Ground-state bootstrap of two coupled Kerr oscillators with one-photon driving

Bosonic modes a and b have, with no cut-off on the number of quanta,
  H = a†²a² + a†a − (a† + a) + b†²b² + b†b − (b† + b) + 0.25(a†b + b†a).
Bound its lowest eigenvalue E₀ on both sides.

Bounds, including derived ones, are rounded outwards (lower ones down, upper ones up). Widths come from the printed numbers.

Means are taken in a ground state, averaged over (a, b) → (b, a) and complex conjugation, so they are real. The equations of motion are
  [a, H] = 2a†a² + a + 0.25b − 1
  [b, H] = 2b†b² + 0.25a + b − 1
Stationarity, ⟨[O, H]⟩ = 0, gives
  O = a: 2⟨a†a²⟩ + ⟨a⟩ + 0.25⟨b⟩ − 1 = 0
  O = a²: 4⟨a†a³⟩ + 4⟨a²⟩ + 0.5⟨ab⟩ − 2⟨a⟩ = 0
  O = ab: 2⟨a†a²b⟩ + 2⟨b†ab²⟩ + 0.25⟨a²⟩ + 2⟨ab⟩ + 0.25⟨b²⟩ − ⟨a⟩ − ⟨b⟩ = 0
  O = b: 2⟨b†b²⟩ + 0.25⟨a⟩ + ⟨b⟩ − 1 = 0
No operator lowers the ground energy, so ⟨O†[H, O]⟩ ≥ 0:
  O = a: −2⟨a†²a²⟩ − ⟨a†a⟩ − 0.25⟨b†a⟩ + ⟨a⟩ ≥ 0
  O = a†: 2⟨a†²a²⟩ + 5⟨a†a⟩ + 0.25⟨b†a⟩ − ⟨a⟩ + 1 ≥ 0
  O = a†a: −0.25⟨b†a⟩ + ⟨a⟩ ≥ 0
  O = a†b: 2⟨a†²b†a²b⟩ − 2⟨a†b†²ab²⟩ − 0.25⟨a†b†a²⟩ + 4⟨a†b†ab⟩ + 0.25⟨b†²ab⟩ − 2⟨b†²b²⟩ + ⟨a†ab⟩ − ⟨b†ab⟩ − 0.25⟨b†a⟩ + ⟨b⟩ ≥ 0

For a short certificate, H equals −1.385 + v†Gv, where the positive pivots of G's Gaussian elimination show that it is a sum of squares:
  v = (b², a², b, a, b†, a†, 1), G = [1, 0, 0, 0, 0, 0, −0.178; 0, 1, 0, 0, 0, 0, −0.178; 0, 0, 0.964, 0.26, 0.178, 0, −0.873; 0, 0, 0.26, 0.964, 0, 0.178, −0.873; 0, 0, 0.178, 0, 0.036, −0.01, −0.127; 0, 0, 0, 0.178, −0.01, 0.036, −0.127; −0.178, −0.178, −0.873, −0.873, −0.127, −0.127, 1.313], pivots ≈ 1.0, 1.0, 0.96, 0.89, 5.5×10⁻⁴, 2.1×10⁻⁴, 0.0043
So E₀ ≥ −1.385.

By themselves, squares O†O with O above degree 2 add nothing, since their leading terms can't cancel. They count in the rows that impose both ⟨O†O⟩ ≥ 0 and ⟨O†[H, O]⟩ ≥ 0. The table has the least and greatest ⟨H⟩ that the constraints allow, for all O up to a degree, from exactly checked semidefinite duals. The width between them is relative to 0.0788, the best upper bound's gain over the best coherent state, whose energy is about −1.2610.

constraints | free moments | lower | upper | width | seconds
squares only | 21 | −1.3398374 | none | — | 0.02
both, degree 2 | 29 | −1.3398374 | −1.3297 | 0.13 | 0.1
both, degree 3 | 66 | −1.3398332013 | −1.3398331986 | 3.4×10⁻⁸ | 0.5

A trial state with 30 oscillator states a mode gives E₀ ≤ −1.3398332011.

With ⟨H⟩ at most the trial state's energy, the constraints bound other means, beside uncertified values.

mean of | certified at degree 3 | an optimum with squares only
a†a | [0.36207, 0.36208] | 0.36
a†²a² | [0.05127, 0.05128] | 0.051
a† + a | [1.16711, 1.16712] | 1.17
a†² + a² | [0.42312, 0.42313] | 0.42
a†b + b†a | [0.67077, 0.67078] | 0.67
a†b† + ab | [0.71647, 0.71648] | 0.72
a†b†ab | [0.14193, 0.14194] | 0.14

The best coherent state, rounded to a = 0.5 and b = 0.5, gives E₀ ≤ −1.2500. The ratio ⟨a†²a²⟩/⟨a†a⟩² is in [0.3910, 0.3912], so the number distribution is narrower than Poisson's. The variance of a + a† is in [0.7850, 0.7852], below the vacuum's 1. The covariance of a†a and b†b is positive, in [0.01082, 0.01085].